# Finding the square that refutes an approximate density matrix: 6 electrons in 4 orbitals of formaldonitrone with its C–N bond stretched to 1.45 Å

Formaldonitrone (CH₃NO, SMILES C=[NH+][O-]), with its C–N bond stretched from 1.29 to 1.45 Å. Bond lengths in Å: N–O 1.24. We keep 6 electrons in 4 localized RHF/cc-pVDZ orbitals, and freeze the other 18. Filled in the mean field: 1 = s(O), 2 = π(C–N), 3 = p(O). Empty: 4 = π*(C–N–O).

H = Σ h_pq E_pq + ½ Σ (pq|rs) (E_pq E_rs − δ_qr E_ps), where E_pq = a†_p↑ a_q↑ + a†_p↓ a_q↓. It is defined by these rounded integrals, in units of 5 millihartree, with h_pq = h_qp and (pq|rs) = (qp|rs) = (rs|pq). Any others are zero.
h11 = −699, h22 = −413, h33 = −573, h44 = −405, h23 = −52, h24 = 59, h34 = −79
(11|11) = 171, (11|22) = 51, (11|33) = 129, (11|44) = 73, (22|22) = 95, (22|33) = 64, (22|44) = 91, (33|33) = 124, (33|44) = 81, (44|44) = 95
(13|13) = 20, (14|14) = 6, (23|23) = 6, (24|24) = 27, (34|34) = 22
(11|23) = 6, (11|24) = −12, (11|34) = 39, (22|23) = 3, (22|24) = −8, (22|34) = −14, (33|23) = 8, (33|24) = −13, (33|34) = 29, (44|23) = 4, (44|24) = −9, (44|34) = −5
(12|13) = −1, (12|14) = −1, (13|14) = 11, (23|24) = −12, (23|34) = 2, (24|34) = −3

Proved bounds are rounded outwards. Means, estimates and other approximate numbers below are rounded one at a time, so a list of them can miss its exact total in the last digit, and one that shows as zero may just be small.

Several common approximations to the lowest energy E of 6 electrons aren't the energy of any state, so they can fall below E. When one does, its one- and two-electron density matrices must give a negative mean to some operator that is really nonnegative. The aim is to find a simple one, a square |A|² = A†A, since the same squares are what a rigorous lower bound would need.

## A trial state

H is small enough to diagonalize numerically, so we use the ground state and its energy to choose a short trial state, allowing up to six configurations and 20 determinants in all. For an upper bound, mix these configurations, where |2↑↓2⟩ means a†_1↑ a†_1↓ a†_2↑ a†_3↓ a†_4↑ a†_4↓ acting on the vacuum, and so on:
φ1 = |2220⟩
φ2 = |2022⟩
φ3 = |2202⟩
φ4 = |2↑↓2⟩ − |2↓↑2⟩
φ5 = |22↑↓⟩ − |22↓↑⟩
The determinant |2220⟩ has the energy −2·699 − 2·413 − 2·573 + 171 + 95 + 124 + 4·51 + 4·129 + 4·64 − 2·20 − 2·6 = −2056. By the Slater–Condon rules, the lower triangle of ⟨φi|H + 2056|φj⟩ is
φ1: 0
φ2: 27, 128
φ3: 22, 6, 177
φ4: 6, −40, −50, 226
φ5: 2, 24, −66, −4, 164
Take ψ = 100 φ1 − 21 φ2 − 15 φ3 − 9 φ4 − 4 φ5. Then ⟨ψ|H + 2056|ψ⟩ = −103613 and ⟨ψ|ψ⟩ = 10860, so E ≤ −2056 − 103613/10860 ≤ −2065.54.

## Three approximations

For each excited configuration φk, let v be its matrix element with φ1, d its diagonal element in the matrix above, and s = ⟨φk|φk⟩. Second-order (Epstein–Nesbet) perturbation theory gives it the amplitude −v/d and lowers the energy by v²/d. Treating the excitations as independent solves each 2 × 2 problem with φ1 exactly, which lowers the energy by √((d/2s)² + v²/s) − d/2s. The coupled electron pair approximation CEPA(0) keeps the couplings between the excitations, and solves Σ_l K_kl t_l = −v_k, with K the excited configurations' block of the matrix above. Each excitation then lowers the energy by −v t. We confine all three methods to these configurations, which we picked from the single and double excitations of φ1 in the ground state.

| configuration | v | d | s | second order | independent | CEPA(0) t | −v t |
| --- | --- | --- | --- | --- | --- | --- | --- |
| φ2 | 27 | 128 | 1 | 5.695 | 5.462 | −0.2268 | 6.124 |
| φ3 | 22 | 177 | 1 | 2.734 | 2.693 | −0.16356 | 3.598 |
| φ4 | 6 | 226 | 2 | 0.159 | 0.159 | −0.1037 | 0.622 |
| φ5 | 2 | 164 | 2 | 0.024 | 0.024 | −0.0474 | 0.095 |

The energies are about −2064.61 from second-order perturbation theory, −2064.34 from independent excitations and −2066.44 from CEPA(0). Diagonalizing gives E ≈ −2065.63 (computed, not proved), so one of them is too low. Consider CEPA(0).

## Its density matrices

The linear equations make ⟨u|H − E₁|u⟩ stationary, for u = φ1 + Σ t φ and E₁ the energy of φ1, and its value is then Σ v t. So the method's energy is Σ w ⟨u|H|u⟩ for these unnormalized vectors u and weights w, with the amplitudes rounded:
u1 = φ1 − 0.227 φ2 − 0.164 φ3 − 0.104 φ4 − 0.047 φ5, with w = 1
u2 = φ1, with w = −0.104475
The last weight makes Σ w ⟨u|u⟩ = 1. With these rounded amplitudes, taking the means of all one- and two-electron operators by the same rule gives the energy −2066.44 and the occupations (2.000, 1.875, 1.920, 0.205), after rounding. Only φ1 has a negative weight. So a square can be negative only if it is smaller on u1 than on φ1, for their lengths.

## The search

Let P_pp = a_p↓ a_p↑ and P_pq = a_q↓ a_p↑ + a_p↓ a_q↑ remove singlet pairs, let R_pq = (√2 a_q↑ a_p↑, a_q↓ a_p↑ + a_q↑ a_p↓, √2 a_q↓ a_p↓) remove a triplet pair, and let S_pq = ½ a_p† σ a_q, with σ the Pauli matrices. Write P12 for P_pq with p = 1 and q = 2, and so on, and sum a vector's square over its components. Squares of the P and R make up the D condition, those of their adjoints the Q condition, and those of the E and S the G condition. In each of the six types P, R, P†, R†, E and S, start from an operator A that annihilates φ1, and an operator B that takes φ1, or another configuration, to the same place as A takes an excited configuration. The mean of |A + cB|² is least at c = −⟨A†B⟩/⟨B†B⟩, where it is ⟨A†A⟩ − ⟨A†B⟩²/⟨B†B⟩. To find such pairs, compute these means for every A that annihilates φ1 and every B of its type that doesn't, apart from the E_pp and S_pp.

Of the 28 pairs with |⟨A†B⟩| > 0.02 and ⟨B†B⟩ > 0.1, the table has the eight with the largest ⟨A†B⟩²/⟨B†B⟩, taking at most two of each type.

| A | B | ⟨A†A⟩ | ⟨A†B⟩ | ⟨B†B⟩ | least mean |
| --- | --- | --- | --- | --- | --- |
| P44 | P22 | 0.1001 | −0.2270 | 0.9268 | 0.0445 |
| P44 | P33 | 0.1001 | −0.1640 | 0.9471 | 0.0717 |
| P22† | P44† | 0.0515 | −0.2270 | 0.8955 | −0.0060 |
| P23† | P44† | 0.0433 | 0.2080 | 0.8955 | −0.0050 |
| E24 | E42 | 0.1247 | −0.4540 | 1.7955 | 0.0099 |
| E34 | E43 | 0.0843 | −0.3280 | 1.7999 | 0.0245 |
| S24 | S42 | 0.0935 | 0.3405 | 1.3466 | 0.0074 |
| S34 | S43 | 0.0566 | 0.2460 | 1.3433 | 0.0115 |

An operator can take part in several excitations, and then it needs a partner for each. So in each type, take up to ten operators from the leading pairs, and try every set of two to four of them that has an A and a B and is connected by means above 0.02 in size. The best set is the one whose matrix of means ⟨X†Y⟩ has the lowest eigenvalue, after a penalty for each extra operator. Of the 99 sets tried, here is the best in each type, unless it has only two operators, with the lower triangle of its matrix of means.

For removing a singlet pair:
P44: 0.1001
P22: −0.2270, 0.9268
P33: −0.1640, 0.0372, 0.9471
P23: 0.2080, 0.0341, 0.0472, 1.8387
Before rounding, its lowest eigenvalue is about −0.0075.

For removing a triplet pair:
R24: 0.2395
R34: 0.2440, 0.3741
R23: −0.2358, 0.0293, 5.3864
Before rounding, its lowest eigenvalue is about 0.0458.

For adding a singlet pair:
P22†: 0.0515
P33†: 0.0372, 0.0269
P23†: −0.0472, −0.0341, 0.0433
P44†: −0.2270, −0.1640, 0.2080, 0.8955
Before rounding, its lowest eigenvalue is about −0.0123.

For moving an electron:
E24: 0.1247
E34: −0.0813, 0.0843
E42: −0.4540, 0.2080, 1.7955
E43: 0.2080, −0.3280, 0.0000, 1.7999
Before rounding, its lowest eigenvalue is about −0.0167.

For moving an electron with a spin matrix:
S24: 0.0935
S34: −0.0610, 0.0566
S42: 0.3405, −0.1560, 1.3466
S43: −0.1560, 0.2460, 0.0000, 1.3433
Before rounding, its lowest eigenvalue is about −0.0143.

## A negative square

Among the best sets of each type, the most negative eigenvalue is about −0.0167, and comes from moving an electron. Rounding its eigenvector gives the square
|E24 − 0.47 E34 + 0.3 E42 − 0.2 E43|²
Its matrix elements ⟨u|·|u⟩ in u1 and u2 are about 0.00458 and 0.26000. With their weights these add up to about −0.02258, and exact arithmetic confirms that the sum is negative. In ψ, which is a real state, the same square has the mean 0.00887.

## Result

So it is proved that no state, pure or mixed, has these density matrices: they break the G condition. The lowest eigenvalues of the whole D, Q and G matrices, in these operators, are about −0.0078, −0.0131 and −0.0199. Imposing all three conditions and minimizing gives a lower bound of about −2065.63 (computed, not proved), which rules out the approximate energy too, by 0.81.

# The same method for 6 electrons in 4 orbitals of formaldonitrone with its C–N bond stretched to 1.70 Å

Formaldonitrone (CH₃NO, SMILES C=[NH+][O-]), with its C–N bond stretched from 1.29 to 1.70 Å. Bond lengths in Å: N–O 1.24. We keep 6 electrons in 4 localized RHF/cc-pVDZ orbitals, and freeze the other 18. Filled in the mean field: 1 = s(O), 2 = π(C–N), 3 = π(N–O). Empty: 4 = π*(C–N–O).

H = Σ h_pq E_pq + ½ Σ (pq|rs) (E_pq E_rs − δ_qr E_ps), where E_pq = a†_p↑ a_q↑ + a†_p↓ a_q↓. It is defined by these rounded integrals, in units of 5 millihartree, with h_pq = h_qp and (pq|rs) = (qp|rs) = (rs|pq). Any others are zero.
h11 = −689, h22 = −364, h33 = −566, h44 = −421, h23 = −29, h24 = 66, h34 = −76
(11|11) = 173, (11|22) = 47, (11|33) = 123, (11|44) = 82, (22|22) = 85, (22|33) = 60, (22|44) = 80, (33|33) = 119, (33|44) = 89, (44|44) = 93
(12|12) = 1, (13|13) = 18, (14|14) = 8, (23|23) = 7, (24|24) = 26, (34|34) = 27
(11|23) = −3, (11|24) = −18, (11|34) = 41, (22|23) = 3, (22|24) = 3, (22|34) = −15, (33|23) = 4, (33|24) = −21, (33|34) = 24, (44|23) = 6, (44|24) = −13, (44|34) = −3
(12|13) = −3, (12|14) = −2, (13|14) = 12, (23|24) = −12, (23|34) = −6, (24|34) = −1

Several common approximations to the lowest energy E of 6 electrons aren't the energy of any state, so they can fall below E.

## A trial state

H is small enough to diagonalize numerically, so we use the ground state and its energy to choose a short trial state, allowing up to six configurations and 20 determinants in all. For an upper bound, mix these configurations, where |2↑↓2⟩ means a†_1↑ a†_1↓ a†_2↑ a†_3↓ a†_4↑ a†_4↓ acting on the vacuum, and so on:
φ1 = |2220⟩
φ2 = |2022⟩
φ3 = |2202⟩
φ4 = |2↑↓2⟩ − |2↓↑2⟩
φ5 = |2↑2↓⟩ − |2↓2↑⟩
The determinant |2220⟩ has the energy −2·689 − 2·364 − 2·566 + 173 + 85 + 119 + 4·47 + 4·123 + 4·60 − 2·1 − 2·18 − 2·7 = −1993. By the Slater–Condon rules, the lower triangle of ⟨φi|H + 1993|φj⟩ is
φ1: 0
φ2: 26, 96
φ3: 27, 7, 162
φ4: 2, −30, −32, 188
φ5: −2, −34, 12, −48, 130
Take ψ = 50 φ1 − 14 φ2 − 8 φ3 − 4 φ4 − 3 φ5. Then ⟨ψ|H + 1993|ψ⟩ = −32110 and ⟨ψ|ψ⟩ = 2810, so E ≤ −1993 − 32110/2810 ≤ −2004.42.

## Three approximations

| configuration | v | d | s | second order | independent | CEPA(0) t | −v t |
| --- | --- | --- | --- | --- | --- | --- | --- |
| φ2 | 26 | 96 | 1 | 7.042 | 6.589 | −0.3301 | 8.583 |
| φ3 | 27 | 162 | 1 | 4.500 | 4.381 | −0.16823 | 4.542 |
| φ4 | 2 | 188 | 2 | 0.021 | 0.021 | −0.117 | 0.234 |
| φ5 | −2 | 130 | 2 | 0.031 | 0.031 | −0.0987 | −0.197 |

The energies are about −2004.59 from second-order perturbation theory, −2004.02 from independent excitations and −2006.16 from CEPA(0). Diagonalizing gives E ≈ −2004.51 (computed, not proved), so two of them are too low. Consider CEPA(0).

## Its density matrices

The linear equations make ⟨u|H − E₁|u⟩ stationary, for u = φ1 + Σ t φ and E₁ the energy of φ1, and its value is then Σ v t. So the method's energy is Σ w ⟨u|H|u⟩ for these unnormalized vectors u and weights w, with the amplitudes rounded:
u1 = φ1 − 0.33 φ2 − 0.168 φ3 − 0.117 φ4 − 0.099 φ5, with w = 1
u2 = φ1, with w = −0.184104
With these rounded amplitudes, taking the means of all one- and two-electron operators by the same rule gives the energy −2006.16 and the occupations (2.000, 1.735, 1.916, 0.349), after rounding. Only φ1 has a negative weight. So a square can be negative only if it is smaller on u1 than on φ1, for their lengths.

## The search

Of the 34 pairs with |⟨A†B⟩| > 0.02 and ⟨B†B⟩ > 0.1, the table has the eight with the largest ⟨A†B⟩²/⟨B†B⟩, taking at most two of each type.

| A | B | ⟨A†A⟩ | ⟨A†B⟩ | ⟨B†B⟩ | least mean |
| --- | --- | --- | --- | --- | --- |
| P24 | P22 | 0.1230 | −0.1980 | 0.8441 | 0.0766 |
| P44 | P22 | 0.1645 | −0.3300 | 0.8441 | 0.0355 |
| P22† | P44† | 0.1089 | −0.3300 | 0.8159 | −0.0246 |
| P23† | P44† | 0.05476 | 0.23400 | 0.81590 | −0.0124 |
| E24 | E42 | 0.2844 | −0.6600 | 1.6710 | 0.0237 |
| E34 | E43 | 0.08383 | −0.33600 | 1.65139 | 0.0155 |
| S24 | S42 | 0.1839 | 0.4950 | 1.2238 | −0.0163 |
| S34 | S43 | 0.0629 | 0.2520 | 1.2385 | 0.0116 |

Of the 131 sets tried, here is the best in each type, unless it has only two operators, with the lower triangle of its matrix of means.

For removing a singlet pair:
P44: 0.1645
P22: −0.3300, 0.8441
P33: −0.1680, 0.0554, 0.9444
P23: 0.2340, 0.0393, 0.0772, 1.7061
Before rounding, its lowest eigenvalue is about −0.0229.

For removing a triplet pair:
R24: 0.2515
R34: 0.3496, 0.7943
R23: −0.0695, 0.3980, 4.9542
Before rounding, its lowest eigenvalue is about 0.0685.

For adding a singlet pair:
P22†: 0.1089
P23†: −0.0772, 0.0548
P44†: −0.3300, 0.2340, 0.8159
Before rounding, its lowest eigenvalue is about −0.0298.

For moving an electron:
E24: 0.2844
E34: −0.1165, 0.0838
E42: −0.6600, 0.2340, 1.6710
E43: 0.2340, −0.3360, 0.0000, 1.6514
Before rounding, its lowest eigenvalue is about −0.0314.

For moving an electron with a spin matrix:
S24: 0.1839
S42: 0.4950, 1.2238
S43: −0.1755, 0.0000, 1.2385
Before rounding, its lowest eigenvalue is about −0.0350.

## A negative square

Among the best sets of each type, the most negative eigenvalue is about −0.0350, and comes from moving an electron with a spin matrix. Rounding its eigenvector gives the square
|S24 − 0.39 S42 + 0.14 S43|²
Its matrix elements ⟨u|·|u⟩ in u1 and u2 are about 0.006482 and 0.257550. With their weights these add up to about −0.04093, and exact arithmetic confirms that the sum is negative. In ψ, which is a real state, the same square has the mean 0.02105.

## Result

So it is proved that no state, pure or mixed, has these density matrices: they break the G condition. The lowest eigenvalues of the whole D, Q and G matrices, in these operators, are about −0.0266, −0.0392 and −0.0621. Imposing all three conditions and minimizing gives a lower bound of about −2004.51 (computed, not proved), which rules out the approximate energy too, by 1.65.

# The same method for one N–O π bond and two lone pairs of formaldonitrone with its C–N bond stretched to 2.80 Å

Formaldonitrone (CH₃NO, SMILES C=[NH+][O-]), with its C–N bond stretched from 1.29 to 2.80 Å. Bond lengths in Å: N–O 1.24. We keep 6 electrons in 4 localized RHF/cc-pVDZ orbitals, and freeze the other 18. Filled in the mean field: 1 = s(O), 2 = p(C), 3 = π(N–O). Empty: 4 = π*(N–O).

H = Σ h_pq E_pq + ½ Σ (pq|rs) (E_pq E_rs − δ_qr E_ps), where E_pq = a†_p↑ a_q↑ + a†_p↓ a_q↓. It is defined by these rounded integrals, in units of 5 millihartree, with h_pq = h_qp and (pq|rs) = (qp|rs) = (rs|pq). Any others are zero.
h11 = −643, h22 = −281, h33 = −503, h44 = −431, h23 = 3, h24 = −7, h34 = 75
(11|11) = 176, (11|22) = 27, (11|33) = 111, (11|44) = 105, (22|22) = 106, (22|33) = 31, (22|44) = 33, (33|33) = 114, (33|44) = 113, (44|44) = 121
(13|13) = 13, (14|14) = 13, (34|34) = 38
(11|23) = −2, (11|24) = 3, (11|34) = −43, (22|24) = −4, (22|34) = 4, (33|23) = −1, (33|24) = 3, (33|34) = −10, (44|24) = 3, (44|34) = 2
(12|13) = −1, (12|14) = 1, (13|14) = −13, (23|34) = 2

Several common approximations to the lowest energy E of 6 electrons aren't the energy of any state, so they can fall below E.

## A trial state

H is small enough to diagonalize numerically, so we use the ground state and its energy to choose a short trial state, allowing up to six configurations and 20 determinants in all. For an upper bound, mix these configurations, where |22↑↓⟩ means a†_1↑ a†_1↓ a†_2↑ a†_2↓ a†_3↑ a†_4↓ acting on the vacuum, and so on:
φ1 = |2220⟩
φ2 = |2202⟩
φ3 = |0222⟩
φ4 = |22↑↓⟩ − |22↓↑⟩
The determinant |2220⟩ has the energy −2·643 − 2·281 − 2·503 + 176 + 106 + 114 + 4·27 + 4·111 + 4·31 − 2·13 = −1808. By the Slater–Condon rules, the lower triangle of ⟨φi|H + 1808|φj⟩ is
φ1: 0
φ2: 38, 135
φ3: 13, 13, 351
φ4: 0, 24, 26, 202
Take ψ = 100 φ1 − 26 φ2 − 3 φ3 + 3 φ4. Then ⟨ψ|H + 1808|ψ⟩ = −111347 and ⟨ψ|ψ⟩ = 10703, so E ≤ −1808 − 111347/10703 ≤ −1818.40.

## Three approximations

| configuration | v | d | s | second order | independent | CEPA(0) t | −v t |
| --- | --- | --- | --- | --- | --- | --- | --- |
| φ2 | 38 | 135 | 1 | 10.70 | 9.96 | −0.28536 | 10.84 |
| φ3 | 13 | 351 | 1 | 0.48 | 0.48 | −0.029 | 0.38 |
| φ4 | 0 | 202 | 2 | 0.00 | 0.00 | 0.038 | 0.00 |

The energies are about −1819.18 from second-order perturbation theory, −1818.44 from independent excitations and −1819.22 from CEPA(0). Diagonalizing gives E ≈ −1818.47 (computed, not proved), so two of them are too low. Consider CEPA(0).

## Its density matrices

The linear equations make ⟨u|H − E₁|u⟩ stationary, for u = φ1 + Σ t φ and E₁ the energy of φ1, and its value is then Σ v t. So the method's energy is Σ w ⟨u|H|u⟩ for these unnormalized vectors u and weights w, with the amplitudes rounded:
u1 = φ1 − 0.285 φ2 − 0.029 φ3 + 0.038 φ4, with w = 1
u2 = φ1, with w = −0.084954
With these rounded amplitudes, taking the means of all one- and two-electron operators by the same rule gives the energy −1819.22 and the occupations (1.998, 2.000, 1.835, 0.167), after rounding. Only φ1 has a negative weight. So a square can be negative only if it is smaller on u1 than on φ1, for their lengths.

## The search

Of the 18 pairs with |⟨A†B⟩| > 0.02 and ⟨B†B⟩ > 0.1, the table has the eight with the largest ⟨A†B⟩²/⟨B†B⟩, taking at most two of each type.

| A | B | ⟨A†A⟩ | ⟨A†B⟩ | ⟨B†B⟩ | least mean |
| --- | --- | --- | --- | --- | --- |
| P34 | P33 | 0.0075 | 0.0760 | 0.9159 | 0.0012 |
| P44 | P33 | 0.0821 | −0.2850 | 0.9159 | −0.0066 |
| R14 | R13 | 0.4960 | 0.1630 | 5.4989 | 0.4912 |
| R24 | R23 | 0.50106 | 0.16302 | 5.50399 | 0.4962 |
| P33† | P44† | 0.08122 | −0.28500 | 0.91505 | −0.0075 |
| P34† | P44† | 0.0058 | −0.0760 | 0.9150 | −0.0005 |
| E34 | E43 | 0.16823 | −0.57000 | 1.83587 | −0.0087 |
| S34 | S43 | 0.1218 | 0.4275 | 1.3726 | −0.0113 |

Of the 28 sets tried, the best in each type has only two operators.

## A negative square

Among the best sets of each type, the most negative eigenvalue is about −0.0103, and comes from moving an electron with a spin matrix. Rounding its eigenvector gives the square
|S34 − 0.31 S43|²
Its matrix elements ⟨u|·|u⟩ in u1 and u2 are about 0.00094 and 0.14415. With their weights these add up to about −0.01131, and exact arithmetic confirms that the sum is negative. In ψ, which is a real state, the same square has the mean 0.00350.

## Result

So it is proved that no state, pure or mixed, has these density matrices: they break the G condition. The lowest eigenvalues of the whole D, Q and G matrices, in these operators, are about −0.0071, −0.0074 and −0.0142. Imposing all three conditions and minimizing gives a lower bound of about −1818.47 (computed, not proved), which rules out the approximate energy too, by 0.75.